Bounds on BeH₂⁴⁺ (isosceles triangle with apex angle 120°, R = 2 bohr) carried over from other molecules

Two electrons move in the continuum around fixed nuclei: H(1) and H(2) are each a distance R from Be, at an angle of 120°, where R = 2. In atomic units Ĥ = h₁ + h₂ + 1/r₁₂, with h = −∇²/2 − 1/r_H(1) − 4/r_Be − 1/r_H(2). Energies omit the nuclear repulsion, 2·4/2 + 1/3.464 ≈ 4.289. The point group is C2v, with H(1) at (0, 1.73, −0.67), Be at (0, 0, 0.33) and H(2) at (0, −1.73, −0.67). How well do certified results for other charges and sizes bound the energy E of its lowest singlet and triplet, with no new integral?

Bounds are rounded outwards (lower ones down, upper ones up), with L/κ and its weighted sum rounded down and the cost of missing charge up. Percentages come from the printed numbers.

Let another molecule have the certified lower bound L, and fit on some of these centres when enlarged κ times. Scaling gives κT − ΣZ/r + 1/r₁₂ ≥ L/κ with its charges Z, where T is the kinetic energy. Averaging over equivalent placings shares those charges out. From a library of solved molecules of comparable charge and size, a linear program picks some, with weights w that use no more repulsion than Ĥ has (Σw ≤ 1), and leave a share t = 1 − Σwκ ≥ 0 of T. If charges totalling z are missing once w is rounded down, they and tT are bounded like a hydrogenic atom, which costs z²/t for singlets and 5z²/(8t) for triplets. Then E is at least Σ wL/κ less that cost. Each row names a molecule, its charges and the centres that it is put on, and κ is the first two centres' distance here over that in the molecule (rounded up if irrational). The linear program is run with molecules of up to two and then three centres, and a run is left out if it closes under a tenth of the remaining gap to the direct upper bound below.

singlets of diatomics | L | κ | Z at H(1) | Z at Be | L/κ | w
BeHe⁴⁺ (4, 2) on Be, H(1) | −15.664 | 2/2 = 1 | 1 | 4 | −15.664 | 1
weighted sum |  | 1 | 1 | 4 | −15.6640 | 1

No charge is missing, so E ≥ −15.6640. From above, the library's best singlet trial function for this shape, that of BeHeH⁵⁺ (2, 4, 1) on H(1), Be, H(2), with κ = 1, has T ≤ 13.635, 1/r₁₂ ≤ 2.188 and Σ1/r ≥ 1.006 at H(1), 7.367 at Be and 1.000 at H(2), so E ≤ 13.635 + (2.188 − 1.006 − 4·7.367 − 1.000) ≤ −15.651.

triplets of diatomics | L | κ | Z at H(1) | Z at Be | L/κ | w
BeHe⁴⁺ (4, 2) on Be, H(1) | −12.552 | 2/2 = 1 | 1 | 4 | −12.552 | 1
weighted sum |  | 1 | 1 | 4 | −12.5520 | 1

No charge is missing, so E ≥ −12.5520.

triplets of up to three centres | L | κ | Z at H(1) | Z at Be | L/κ | w
LiH₂³⁺ (1, 3, 1) on H(1), Be, H(2) | −6.895 | 2/2.5 = 0.8 | 1 | 3 | −8.619 | 0.764
CH₂⁶⁺ (1, 6, 1) on H(1), Be, H(2) | −24.260 | 2/1.5 = 4/3 | 1 | 6 | −18.195 | 0.235
weighted sum |  | 3467/3750 | 0.999 | 3.702 | −10.8608 | 0.999

With z = 2·0.001 + 0.298 and t = 283/3750, E ≥ −10.8608 − 0.7454 = −11.6062. From above, the library's best triplet trial function for this shape, that of LiH₂³⁺ (1, 3, 1) on H(1), Be, H(2), with κ = 0.8, has T ≤ 5.314, 1/r₁₂ ≤ 0.486 and Σ1/r ≥ 1.019 at H(1)/H(2) and 3.551 at Be, so E ≤ 5.314/0.8² + (0.486 − 2·1.019 − 4·3.551)/0.8 ≤ −11.391.

Solving this system directly shows the losses. In brackets is each bound's distance from the direct upper bound, relative to the ionization energy (the ion's ground energy, from a separate trial function, less this level's upper bound: −9.001 + 15.657 = 6.656 for ¹A₁, −9.001 + 11.472 = 2.471 for ³A₁):

spin | direct enclosure | direct, without electron repulsion | carried lower bounds | carried upper bound
singlet | [−15.65750284, −15.65749648] | −18.006 (35%) | −15.6640 (0.098%) | −15.651 (0.098%)
triplet | [−11.472886, −11.472608] | −12.207 (30%) | −12.5520 (44%), −11.6062 (5.4%) | −11.391 (3.3%)

The carried bounds alone put the triplet at least 4.0448 above the singlet.